The best order of 6 unequal ions in a linear harmonic trap

6 classical particles move on the x axis: 1 of kind A (charge q = 2, trap energy x²), 2 of kind B (charge q = 4, trap energy 2x²), 2 of kind C (charge q = 6, trap energy 3x²) and 1 of kind D (charge q = 9, trap energy 4.5x²). A pair at distance r adds qq′/r. Find the order in the ground state, and enclose its energy E₀.

Bounds, including the cost of other orders, are rounded outwards (lower ones down, upper ones up), and the closest rival's energy down and its slack up. Percentages come from the printed bounds.

Clusters first. Write each trap energy as kx²/2. The k total 31, so Lagrange's identity bounds the trap energy below by Σ_pairs kk′r²/62, and each pair can be minimized alone.
pair | number | energy | best r | minimum
AB | 2 | (4/31)r² + 8/r | 3.141 | 3.8200
AC | 2 | (6/31)r² + 12/r | 3.141 | 5.7300
AD | 1 | (9/31)r² + 18/r | 3.141 | 8.5949
BB | 1 | (8/31)r² + 16/r | 3.141 | 7.6400
BC | 4 | (12/31)r² + 24/r | 3.141 | 11.4599
BD | 2 | (18/31)r² + 36/r | 3.141 | 17.1899
CC | 1 | (18/31)r² + 36/r | 3.141 | 17.1899
CD | 2 | (27/31)r² + 54/r | 3.141 | 25.7848
So E₀ ≥ 184.31. The sum of a triple's three such pair energies has the minimum (certified as below) ABB 16.788 (×1), ACB 22.742 (×4), ADB 31.534 (×2), ACC 31.033 (×1), ADC 42.812 (×2), BCB 33.690 (×2), BDB 45.591 (×1), BCC 44.428 (×2), BDC 59.446 (×4), CDC 75.803 (×1). Each pair lies in 4 triples, and dividing the total by 4 gives E₀ ≥ 200.72. The 15 clusters of 4, divided by 6, give 214.54. The 6 clusters of 5, divided by 4, give 225.70.

In a fixed order each pair energy is convex in x′ − x, so it lies above its tangent at trial positions, a constant force qq′/r². The particles then decouple. With G the net force on one from the others, minimizing kx²/2 − Gx gives E ≥ E_trial − Σ (kx − G)²/(2k) for that whole order. Take ABCDCB at −4.14, −2.9, −1.47, 0.25, 2.01, 3.59. For each later particle, a row gives the distance, the pair energy and the force on that particle.
A₁ | 1.24, 6.45161, 5.203 | 2.67, 4.49438, 1.683 | 4.39, 4.10023, 0.934 | 6.15, 1.95122, 0.317 | 7.73, 1.03493, 0.134
B₂ | 1.43, 16.78322, 11.737 | 3.15, 11.42857, 3.628 | 4.91, 4.88798, 0.996 | 6.49, 2.46533, 0.38
C₃ | 1.72, 31.39535, 18.253 | 3.48, 10.34483, 2.973 | 5.06, 4.74308, 0.937
D₄ | 1.76, 30.68182, 17.433 | 3.34, 10.77844, 3.227
C₅ | 1.58, 15.18987, 9.614
particle | G | kx | slack
A₁ | −8.271 | −8.28 | 2.0×10⁻⁵
B₂ | −11.538 | −11.6 | 0.00048
C₃ | −8.743 | −8.82 | 0.00049
D₄ | 2.155 | 2.25 | 0.00050
C₅ | 12.105 | 12.06 | 0.00017
B₆ | 14.292 | 14.36 | 0.00058
The rows' pair energies sum to 18.03237 + 35.5651 + 46.48326 + 41.46026 + 15.18987, and the trap adds 78.62005. The minimum for ABCDCB is therefore in [235.3486, 235.3510].

trial for ABCDCB | lower | upper | gap/E₀
equal spacing 1.5 from −4.15, matched to the equilibrium | 221 | 239 | 7.6%
equilibrium rounded to 0.1 | 235.08 | 235.42 | 0.14%
equilibrium rounded to 0.01 | 235.3486 | 235.3510 | 0.0010%
equilibrium rounded to 0.001 | 235.35038 | 235.35050 | 5.1×10⁻⁵%
Measured from the final upper bound, the cluster bounds leave 22%, 15%, 8.8% and 4.1%.

The closest rival, ABDCCB, taken at −4.09, −2.83, −1.16, 0.54, 2.05, 3.62, has the unbalanced forces 0.032, −0.055, −0.056, −0.201, 0.319, −0.119, so it can't go below its energy less its slack, 235.684 − 0.015 = 235.669. Certifying all 90 orders (up to reflection) at their equilibria, in interval arithmetic, took 0.1 s. The table has the lowest 14 and the highest two.
rank | order | spacings | E, at least
1 | ABCDCB | 1.24, 1.43, 1.72, 1.76, 1.58 | 235.35048
2 | ABDCCB | 1.26, 1.67, 1.70, 1.52, 1.56 | 235.682
3 | ACCDBB | 1.46, 1.57, 1.70, 1.59, 1.37 | 235.751
4 | ACDCBB | 1.47, 1.82, 1.70, 1.36, 1.35 | 235.884
5 | ACBDCB | 1.45, 1.38, 1.51, 1.75, 1.57 | 236.045
6 | ABCCDB | 1.24, 1.42, 1.48, 1.72, 1.83 | 236.255
7 | BACDCB | 1.09, 1.16, 1.71, 1.76, 1.58 | 236.301
8 | ACDBCB | 1.47, 1.81, 1.50, 1.33, 1.55 | 236.328
9 | BADCCB | 1.12, 1.38, 1.70, 1.52, 1.56 | 236.53
10 | ABCDBC | 1.24, 1.43, 1.71, 1.55, 1.47 | 236.55
11 | ABBDCC | 1.23, 1.23, 1.53, 1.72, 1.68 | 236.67
12 | BCADCB | 1.55, 1.10, 1.26, 1.75, 1.57 | 236.87
13 | ABDCBC | 1.26, 1.67, 1.69, 1.32, 1.45 | 236.99
14 | ACBCDB | 1.44, 1.36, 1.28, 1.71, 1.83 | 237.06
89 | CCABBD | 1.63, 1.02, 0.86, 1.08, 1.56 | 243.56
90 | CCBABD | 1.63, 1.25, 0.85, 0.86, 1.55 | 243.66
The first equilibrium's energy is at most 235.35049. So 235.35048 ≤ E₀ ≤ 235.35049, and the ground state is ABCDCB. Any inequivalent order costs at least 0.33 more, about 0.14% of E₀.